Error bounds on the dipole moment μ_z of dichlorosilane

Dichlorosilane, Cl₂H₂Si, has the SMILES Cl[SiH2]Cl, whose order numbers its heavy atoms. The conformer taken has these (x, y, z) in Å and their images under x → −x and y → −y: Cl1 (0, −1.66, 1.02), Si2 (0, 0, −0.15), H on Si2 (−1.24, 0, −0.95). Ĥ is the Coulomb Hamiltonian of 8 electrons (42 more are frozen) in 8 orbitals: 11a₁² 2a₂² 8b₂² 4b₁² of Hartree–Fock (RHF) in cc-pVDZ, and the span of their 4 most occupied MP2 natural virtuals. Its rounded integrals define a finite-basis problem, not the continuum one. Energies are in mEh, with totals counted from E(RHF) = −1209.200 Eh. The Fock levels are 11a₁ −482, 2a₂ −482, 8b₂ −465, 4b₁ −453, 12a₁ 953, 5b₁ 954, 3a₂ 956 and 9b₂ 957. Percentages are uncertified weights of vectors in excitations i → a of the RHF determinant (only the largest are listed).

ψ is the lowest of 468 ¹A₁ states (in C₂v), and A is the dipole moment μ_z, Σqz over all charges q, about the centre of nuclear charge (in D). Operators are projected on these states. Enclose ⟨A⟩ in ψ from the means E, a and standard deviations σ, Δ of Ĥ, A in trial states φ: configuration interaction truncated by excitation rank. A sharp floor under the second level may be used. Bounds are rounded outwards. Widths are taken from the printed bounds; other table entries, intermediate steps and diagnostics use unrounded values.

As an exception, ratios quoted in the text come from the printed numbers. Bounds on sin θ and the margin after ± are rounded up, and the worst-case cos θ down.

The one-electron matrix of A has the rounded eigenvalues −3.46, −3.32, −2.89, −2.28, −0.31, −0.27, 0.41, 1.82, and the frozen electrons add 3.49. Filling the unrounded ones from either end with 4 pairs gives A₋ = −20.5 ≤ A ≤ A₊ = 6.8. Shell by shell, RHF gives 3.489 (frozen electrons) − 2×0.540 (11a₁) − 2×1.752 (2a₂) − 2×1.655 (8b₂) + 2×1.408 (4b₁) ≈ −1.59. The determinant's Δ² = 2×1.59² (2a₂ → 3a₂) + 2×1.50² (8b₂ → 9b₂) + 2×1.49² (11a₁ → 12a₁) + 2×1.23² (4b₁ → 5b₁) ≈ 4.1², and its σ² = 283² is 9.0% 2a₂ 8b₂ → 3a₂ 9b₂, 7.4% 2a₂ 8b₂ → 12a₁ 5b₁ and 6.7% 11a₁ 2a₂ → 12a₁ 3a₂. The second ¹A₁ level (28% 8b₂ → 9b₂), rounded down, is β = 1013. A verified Cholesky factorization of Ĥ − β plus a rank-one term proves that only ψ lies below it (this step needs the whole matrix, and is not timed below).

Write ψ = φ cos θ + χ sin θ, with χ ⊥ φ. Any admixture of levels above β adds to the spread of φ's energy, so (Temple, Eckart) tan θ ≤ σ/(β − E), which for CISD is 39.86/(1013 + 33.0): at worst, sin θ = 0.0381 and cos θ = 0.99927. If B ⪰ 0 has mean b in φ, Cauchy–Schwarz gives ⟨B⟩ ≥ ⟨ψ|B|φ⟩²/b ≥ (b cos θ − Δ sin θ)²/b for a positive bracket (Weinhold). Here a = −1.62 and Δ = 3.808. For B = A + 20.5 the bracket is 18.88×0.99927 − 3.808×0.0381 = 18.72, so ⟨A⟩ ≥ −20.5 + 18.72²/18.88 > −1.95. For B = 6.8 − A the bracket is 8.42×0.99927 − 3.808×0.0381 = 8.27, so ⟨A⟩ ≤ 6.8 − 8.27²/8.42 ≈ −1.32. Without Δ, the bound a ± (A₊ − A₋) sin θ = −1.62 ± 1.04 is 3.3 times as wide.

The same steps for each trial state, with the milliseconds taken to find it, give:
φ | dimension | ms | E | σ | a | Δ | sin θ ≤ | lower | upper
RHF | 1 | <0.1 | 0.0 | 283 | −1.59 | 4.12 | 0.270 | −5.1 | 1.1
CISD | 45 | 0.3 | −33.0 | 39.9 | −1.62 | 3.81 | 0.0381 | −1.95 | −1.32
CISDT | 149 | 0.9 | −33.0 | 39.8 | −1.62 | 3.81 | 0.0380 | −1.94 | −1.32
CISDTQ | 319 | 4 | −33.3 | 2.93 | −1.624 | 3.80 | 0.00281 | −1.646 | −1.602
CISDTQ5 | 423 | 9 | −33.3 | 2.90 | −1.624 | 3.80 | 0.00277 | −1.646 | −1.602
CISDTQ56 | 463 | 11 | −33.3 | 0.120 | −1.6239 | 3.80 | 0.000116 | −1.6248 | −1.6229

The RHF value, −1.59013, is first excluded by CISDTQ, and CISDTQ56 proves that correlation in this space lowers ⟨A⟩ by 0.0327 to 0.0347 D. ⟨A⟩ is negative, as CISD is the first to prove. The width at CISDTQ56 is 5.6% of 0.0338, the distance from RHF's −1.5901 to the uncertified true −1.6239.

Diagonalization (uncertified) gives E₀ = −33.31 and ⟨A⟩ = −1.62386, and locates the slack. For some of the trial states, the table compares the bound on sin θ that an exact E₀ would allow with the true value, and then shows what the error χ is made of and how much it changes ⟨A⟩:
φ | E − E₀ | Eckart's √((E − E₀)/(β − E₀)) | true sin θ | χ | unsigned cosine of χ and (A − a)φ | linear term, sin 2θ ⟨χ, Aφ⟩ | ⟨A⟩ − a
CISD | 0.34 | 0.019 | 0.0087 | 97% quadruples | 0.0085 | 0.00056 | 0.00019
CISDT | 0.34 | 0.019 | 0.0086 | 98% quadruples | 0.012 | −0.00082 | −0.0012
CISDTQ | 0.0013 | 0.0011 | 0.00043 | 96% 6-fold excitations | 0.0046 | 1.5×10⁻⁵ | 1.4×10⁻⁵
CISDTQ5 | 0.0012 | 0.0011 | 0.00042 | 99% 6-fold excitations | 0.0021 | −6.7×10⁻⁶ | −8.0×10⁻⁶

At CISDT, the bound on sin θ is 4.4 times the truth: it allows for an error only 1050 above E₀, while the root-mean-square excitation is 4600. For CISDT, (A − a)φ is 98% singles and χ mainly quadruples, and taking the two as parallel overstates the linear term 83-fold.

With CISDTQ56's sin θ ≤ 0.000116, other observables are bounded too:
observable | range | RHF | a | Δ | lower | upper
spatial extent, Σr² over the 8 active electrons, about the centre of nuclear charge (in a₀²) | [100.5, 121.2] | 115.3494 | 115.3163 | 3.16 | 115.3156 | 115.3171
electron repulsion, Σ1/r_ij over pairs of the 8 active electrons (in Eh) | [7.54, 12.39] | 7.7217 | 7.66245 | 0.236 | 7.66239 | 7.66251